Critical couplings of the finite-range well r²(1 − r²)³ in two dimensions, from Birman–Schwinger traces

In the continuum in two dimensions, H = −∇² − g v(r) (ħ = 1, mass ½), with v(r) = r²(1 − r²)³ for r < 1 and v = 0 beyond. Bound states with |m| = 1 appear at couplings g₁ < g₂ < …. Bound the first two from the sums Tₙ = Σⱼ gⱼ⁻ⁿ, then repeat for |m| = 2 and for |m| = 3.

Bounds are rounded outwards (lower ones down, upper ones up). Percentages come from the printed numbers.

At zero energy the radial function is r f, with f″ + 3f′/r = −g v f and f(0) = 1. It joins 1/r at r = 1 when the Jost function D(g) = f(1) + f′(1)/2 vanishes. In f = Σ(−g)ⁿfₙ, with f₀ = 1, the step from v fₙ to fₙ₊₁ turns r^p into r^(p+2)/((p + 2)(p + 4)). With D = Σ(−g)ⁿdₙ, so that dₙ₊₁ = ∫₀¹ r v fₙ dr/2:

v f₀ = r² − 3r⁴ + 3r⁶ − r⁸
f₁ = r⁴/24 − r⁶/16 + 3r⁸/80 − r¹⁰/120
d₁ = 1/8 − 1/4 + 3/16 − 1/20 = 1/80 = 0.0125
v f₁ = r⁶/24 − 3r⁸/16 + 7r¹⁰/20 − 7r¹²/20 + r¹⁴/5 − r¹⁶/16 + r¹⁸/120
f₂ = r⁸/1920 − r¹⁰/640 + r¹²/480 − r¹⁴/640 + r¹⁶/1440 − r¹⁸/5760 + r²⁰/52800
d₂ = 1/384 − 3/320 + 7/480 − 1/80 + 1/160 − 1/576 + 1/4800 = 1/28800 ≈ 0.00003472222
d₃ = 1/24192000, d₄ = 1/36771840000, d₅ = 1/88252416000000

Decimals are shown rounded, and later steps use unrounded values. D is the determinant Π(1 − g/gⱼ) of a positive kernel, so T₁ = d₁, T₂ = d₁T₁ − 2d₂, and so on by Newton's identities:

T₂ = 1/6400 − 1/14400 = 1/11520 ≈ 0.00008680556
T₃ = 1/921600 − 1/2304000 + 1/8064000 = 1/1290240 ≈ 7.750496×10⁻⁷
T₄ = 1/103219200 − 1/331776000 + 1/1935360000 − 1/9192960000 = 5/706019328 ≈ 7.081959×10⁻⁹
T₅ ≈ 6.491796×10⁻¹¹

Positivity means Tₙ^(−1/n) < g₁ < Tₙ₋₁/Tₙ. By Bonferroni's inequalities, the first zero of D cut off at order n is a lower bound for odd n and an upper one for even n. A validated node count gives 109.027620 < g₁ < 109.027621, and brackets give each printed bound's relative error, from the middle of that interval.

n | Tₙ^(−1/n) | Tₙ₋₁/Tₙ | zero at order n
1 | 80 (27%) | none | 80 (27%)
2 | 107.3 (1.6%) | 144 (32%) | 120 (10%)
3 | 108.86 (0.15%) | 112.0 (2.7%) | 108.45 (0.53%)
4 | 109.008 (0.018%) | 109.44 (0.38%) | 109.055 (0.025%)
5 | 109.0252 (0.0022%) | 109.091 (0.058%) | 109.02676 (0.00079%)

Four traces also define a 2×2 Ritz problem, (T₁ − gT₂)(T₃ − gT₄) = (T₂ − gT₃)², or g² − 1512g + 153216 = 0. Its roots G₁ ≈ 109.2234 and G₂ ≈ 1402.8 give g₁ ≤ 109.23, 2.0 times closer than T₃/T₄, and g₂ ≤ 1403. Taking G₂⁻⁴ ≈ 2.58×10⁻¹³ out of T₄ raises that trace's bound from 109.0088 to g₁ ≥ 109.0098, which removes 5.3% of its error. Taking G₁⁻² ≈ 0.000083824 out of T₂ gives g₂ ≥ 579, which is 14% below the node count's g₂ ≈ 676.90.

For |m| = 2, the divisor is (p + 2)(p + 6) and D = f(1) + f′(1)/4:
v f₀ = r² − 3r⁴ + 3r⁶ − r⁸
f₁ = r⁴/32 − r⁶/20 + r⁸/32 − r¹⁰/140
d₁ = 1/16 − 1/8 + 3/32 − 1/40 = 1/160 = 0.00625
v f₁ = r⁶/32 − 23r⁸/160 + 11r¹⁰/40 − 79r¹²/280 + 37r¹⁴/224 − 59r¹⁶/1120 + r¹⁸/140
f₂ = r⁸/3072 − 23r¹⁰/22400 + 11r¹²/7680 − 79r¹⁴/70560 + 37r¹⁶/71680 − 59r¹⁸/443520 + r²⁰/67200
d₂ = 1/1024 − 23/6400 + 11/1920 − 79/15680 + 37/14336 − 59/80640 + 1/11200 = 277/22579200 ≈ 0.00001226793
d₃ ≈ 1.163798×10⁻⁸, d₄ ≈ 6.479641×10⁻¹²
T₂ = 1/25600 − 277/11289600 = 41/2822400 ≈ 0.00001452664
T₃ = 41/451584000 − 277/3612672000 + 29761/852409958400 ≈ 4.903093×10⁻⁸
T₄ ≈ 3.064433×10⁻¹⁰ − 1.782118×10⁻¹⁰ + 7.273740×10⁻¹¹ − 2.591856×10⁻¹¹ ≈ 1.750503×10⁻¹⁰
Then g² − 2749.568g + 687158.0 = 0, so 274.93 ≤ g₁ ≤ 278.1 and, from T₂, 793 ≤ g₂ ≤ 2472.

For |m| = 3, the divisor is (p + 2)(p + 8) and D = f(1) + f′(1)/6:
v f₀ = r² − 3r⁴ + 3r⁶ − r⁸
f₁ = r⁴/40 − r⁶/24 + 3r⁸/112 − r¹⁰/160
d₁ = 1/24 − 1/12 + 1/16 − 1/60 = 1/240 ≈ 0.004166667
v f₁ = r⁶/40 − 7r⁸/60 + 127r¹⁰/560 − 53r¹²/224 + 473r¹⁴/3360 − 51r¹⁶/1120 + r¹⁸/160
f₂ = r⁸/4480 − 7r¹⁰/9600 + 127r¹²/120960 − 53r¹⁴/62720 + 43r¹⁶/107520 − 17r¹⁸/161280 + r²⁰/83200
d₂ = 71/11289600 ≈ 6.288974×10⁻⁶
d₃ ≈ 4.930325×10⁻⁹, d₄ ≈ 2.367221×10⁻¹²
T₂ = 1/57600 − 71/5644800 = 3/627200 ≈ 4.783163×10⁻⁶
T₃ = 1/50176000 − 71/2709504000 + 44701/3022180761600 ≈ 8.516764×10⁻⁹
T₄ ≈ 3.548652×10⁻¹¹ − 3.008119×10⁻¹¹ + 2.054302×10⁻¹¹ − 9.468883×10⁻¹² ≈ 1.647947×10⁻¹¹
Then g² − 4440.876g + 2004842 = 0, so 496.3 ≤ g₁ ≤ 511 and, from T₂, 1032 ≤ g₂ ≤ 3931.

In these two cases node counts give g₁ ≈ 275.34 and 498.62, and g₂ ≈ 997.85 and 1374.4, so g₂/g₁ goes from 6.21 to 3.62 and 2.76. Bargmann's 1/T₁ now falls short of g₁ by 42% and 52%, and T₂^(−1/2) by 4.7% and 8.3%. Since 511 < 579, the first |m| = 3 level binds before the second |m| = 1 level.